Casimir inequalities for a spin-(5/2, 1, 1) Heisenberg strip with three sites and one square per cell

Each cell n ∈ ℤ has spins aₙ, bₙ and cₙ of lengths 5/2, 1 and 1 (ħ = 1), and

H = Σₙ [aₙ·bₙ + cₙ·aₙ₊₁ + aₙ·aₙ₊₁ + bₙ·cₙ].

Bound the ground-state energy per cell, e, in exact rationals by adding angular momenta.

Bounds are rounded outwards (lower ones down, upper ones up), but a fraction's decimal after ≈ is rounded to the nearest. The gap and percentages come from the printed bounds, and the one after “at most” is rounded up.

Averaged over n, let x = ⟨aₙ·bₙ + cₙ·aₙ₊₁⟩/2, y = ⟨aₙ·aₙ₊₁⟩ and z = ⟨bₙ·cₙ⟩, so that e = 2x + y + z. A block here is two groups of spins, with one coupling inside each and one between them. The pairs in a group of total length A add up to [A(A + 1) − Σs(s + 1)]/2, and groups of lengths A ≥ B have a scalar product in [−B(A + 1), AB]. A block's lowest level, averaged over its images under the lattice's symmetries, is a linear inequality on the means, and a linear program combines these.

Single bonds give x ≥ −7/2, y ≥ −35/4 and z ≥ −2, so e ≥ −7 − 35/4 − 2 = −71/4 = −17.75.

Blocks of three spins:
- b₁·(a₁ + c₁) ≥ −1×(7/2 + 1), so x + z ≥ −9/2 (the last optimum had −11/2).
- a₂·(a₁ + a₃) ≥ −5/2×(5 + 1), so y ≥ −15/2 (was −35/4).
Then e = x + (x + z) + y ≥ −7/2 − 9/2 − 15/2 = −31/2 = −15.5. An optimal point is x = −7/2, y = −15/2, z = −1.

Blocks of four spins:
- a₂·(a₁ + c₁ + b₂) ≥ −5/2×(9/2 + 1), so 2x + y ≥ −55/4 (was −29/2).
- a₂·(a₁ + c₁ + a₃) ≥ −5/2×(6 + 1), so x + 2y ≥ −35/2 (was −37/2).
Then e = (1/3)(2x + y) + (1/3)(x + 2y) + (x + z) ≥ −55/12 − 35/6 − 9/2 = −179/12 ≈ −14.9167. An optimal point is x = −10/3, y = −85/12, z = −7/6.

Blocks of five spins:
- a₂·(a₁ + c₁ + b₂ + a₃) ≥ −5/2×(7 + 1), so x + y ≥ −10 (was −125/12).
Then e = (x + y) + (x + z) ≥ −10 − 9/2 = −29/2 = −14.5. An optimal point is x = −5/2, y = −15/2, z = −2. Such blocks of six gain nothing in x, y and z alone.

All two-group blocks of up to six among seven consecutive spins (ordered a₁, b₁, c₁, a₂, …), with 12 unknowns, stay at −29/2.

From above, take products of blocks in which two groups at full length are coupled to their least total spin. The projection theorem gives the moments, and a bond between blocks has their product. Periods of 1, 2 and 3 cells were searched.
- Single spins, repeated every two cells: point a₁, c₁, b₂ up and b₁, a₂, c₂ down. Then x = −5/2, y = −25/4 and z = −1, so e ≤ −49/4 = −12.25.
- Pairs: nothing lower was found.
- Up to five spins: nothing lower was found.

Numerically, weighted clusters of 7 spins certify e ≥ −14.894 (0.1 s for the best cluster tried), and a matrix-product state of bond dimension 32 certifies e ≤ −13.780 (2 s). The gap between the rational bounds −29/2 and −49/4 is 2.25, about 16% of |e| ≈ 13.780. By the numerical bounds, the rational lower bound's own error is at most 32% of that gap.

The matrix-product state has x = −2.898, y = −6.684 and z = −1.300 (uncertified). Its excess over −29/2, which includes its own error, is the sum of each inequality's slack times its multiplier:

inequality | slack | multiplier | product
x + y ≥ −10 | 0.418 | 1 | 0.418
x + z ≥ −9/2 | 0.302 | 1 | 0.302

These products, from the rounded means, add up to 0.720.

With coupling J on the z bonds, e = 2x + y + Jz. The inequalities above give:

J | optimal x, y, z | e ≥
0 to 1 | −7/2, −13/2, −1 | −27/2 − J
1 to 4 | −5/2, −15/2, −2 | −25/2 − 2J